Free energy of a mixed-spin Heisenberg cluster of six sites

Quantum spins a, b, c, d, f of size 3/2 and e of size 1 have H = ΣJ S·S′ = a·e + b·e + c·e + e·f + 2 (b·c + b·d + c·d). With ħ and Boltzmann's constant 1, bound F = −T ln Z at T = 8.

Bounds are rounded outwards (lower ones down, upper ones up), and the gaps between them come from the printed numbers.

There are 4⁵ × 3 = 3072 states. With X = S(S + 1) = 15/4 and 2, the means mₙ of Hⁿ over them are m₁ = 0, m₂ = ΣJ²XX′/3 = (4×2×(15/4) + 3×4×(15/4)²)/3 = 265/4 and, with two triangles, bcd and bce, m₃ = (2/3)ΣΠ(JX) − ΣJ³XX′/6 = (2/3)(3375/8 + 225/4) − (735/2)/6 = 515/2. Exact integer traces give the next ones as 170865/16, 371695/4, 156499705/64, 966296625/32.

Adding angular momenta, e·(a + b + c + f) ≥ −7 and 2 (b·c + b·d + c·d) ≥ −21/2, so H ≥ −35/2. Parallel spins give the ceiling 39/2.

Z/3072 is the mean over the spectrum of φ(x) = exp(−(1/8)x), whose derivatives alternate in sign. A Gauss, Radau or Lobatto rule replaces the spectrum by a few weighted nodes with the same first K moments. It fixes none, one or both of those two ends as nodes, and the others are the roots of an orthogonal polynomial. By Hermite's remainder it overestimates Z if it has a node at −35/2, and otherwise underestimates it.
K = 2: Radau gives (53/298) φ(−35/2) + (245/298) φ(53/14) ≈ 1.5852 + 0.5122, so F ≥ −70.167.
   Radau gives 0.8516 φ(−265/78) + (265/1786) φ(39/2) ≈ 1.3022 + 0.0130, so F ≤ −66.432.
K = 3: Lobatto gives (101/1110) φ(−35/2) + 0.8085 φ(−5/11) + 0.1005 φ(39/2) ≈ 0.81099 + 0.85577 + 0.00878, so F ≥ −68.370.
   Gauss, from the roots of 212x² − 824x − 14045, gives 0.6161 φ(−6.425) + 0.38388 φ(10.312) ≈ 1.37545 + 0.10578, so F ≤ −67.383.
K = 4: Radau, from the roots of 2612x² − 22000x − 128193, gives 0.04244 φ(−35/2) + 0.68002 φ(−3.9626) + 0.2775 φ(12.39) ≈ 0.3783 + 1.1159 + 0.0590, so F ≥ −67.764.
   Radau, from the roots of 10100x² + 26752x − 444865, gives 0.4616 φ(−8.092) + 0.4811 φ(5.443) + 0.05725 φ(39/2) ≈ 1.269 + 0.244 + 0.005, so F ≤ −67.579.
K = 5: Lobatto, from the roots of 87204x² − 154616x − 4016261, gives 0.02355 φ(−35/2) + 0.5596 φ(−5.958) + 0.3723 φ(7.731) + 0.04451 φ(39/2) ≈ 0.210 + 1.178 + 0.142 + 0.004, so F ≥ −67.664.
   Gauss, from the roots of x³ − 6.49576x² − 135.946x + 172.844, gives 0.31954 φ(−9.5794) + 0.51670 φ(1.2141) + 0.1638 φ(14.86) ≈ 1.0582 + 0.4439 + 0.0256, so F ≤ −67.630.
K = 6: Radau, from the roots of x³ − 11.770x² − 91.522x + 431.70, gives 0.01307 φ(−35/2) + 0.432235 φ(−7.63230) + 0.4286 φ(3.573) + 0.1261 φ(15.83) ≈ 0.1165 + 1.1222 + 0.2742 + 0.0174, so F ≥ −67.645.
   Radau, from the roots of x³ + 1.43589x² − 114.937x − 176.513, gives 0.224307 φ(−10.6627) + 0.5069 φ(−1.538) + 0.2370 φ(10.76) + 0.03177 φ(39/2) ≈ 0.8505 + 0.6143 + 0.0617 + 0.0028, so F ≤ −67.639.

Twenty traces took 6 s. Gaps are relative to −T ln 3072 − F, which is 3.40 at the last row's midpoint.
K | F ≥ | F ≤ | gap
6 | −67.6442 | −67.6393 | 0.14%
7 | −67.64160 | −67.64092 | 0.020%
8 | −67.641208 | −67.641128 | 0.0024%
9 | −67.6411656 | −67.6411567 | 0.00026%
10 | −67.64116060 | −67.64115971 | 2.6×10⁻⁵%
For the lower bound at K = 6, the bond-by-bond floor −65/2 gives −67.6517, and the floor −15.99 from a certified diagonalization gives −67.6436.

The susceptibility has χT = tr M²e^(−H/T)/Z, with M = ΣSᶻ. The same rules bound that trace, on the spectrum weighted by M², and it is divided by the opposite bound on Z. The mean of M² over all states is ΣX/3 = 83/12, that of M²H is (2/9)ΣJXX′ = 305/12, and higher powers of H give 28235/48, 305555/48, 7956065/64, 354727205/192. With K = 12:
T | F ≥ | F ≤ | χT ≥ | χT ≤
32 | −257.954 | −257.953 | 6.187 | 6.188
16 | −130.369 | −130.368 | 5.585 | 5.586
8 | −67.642 | −67.641 | 4.706 | 4.707
4 | −37.699 | −37.698 | 3.731 | 3.732
2 | −24.260 | −24.254 | 2.95 | 2.98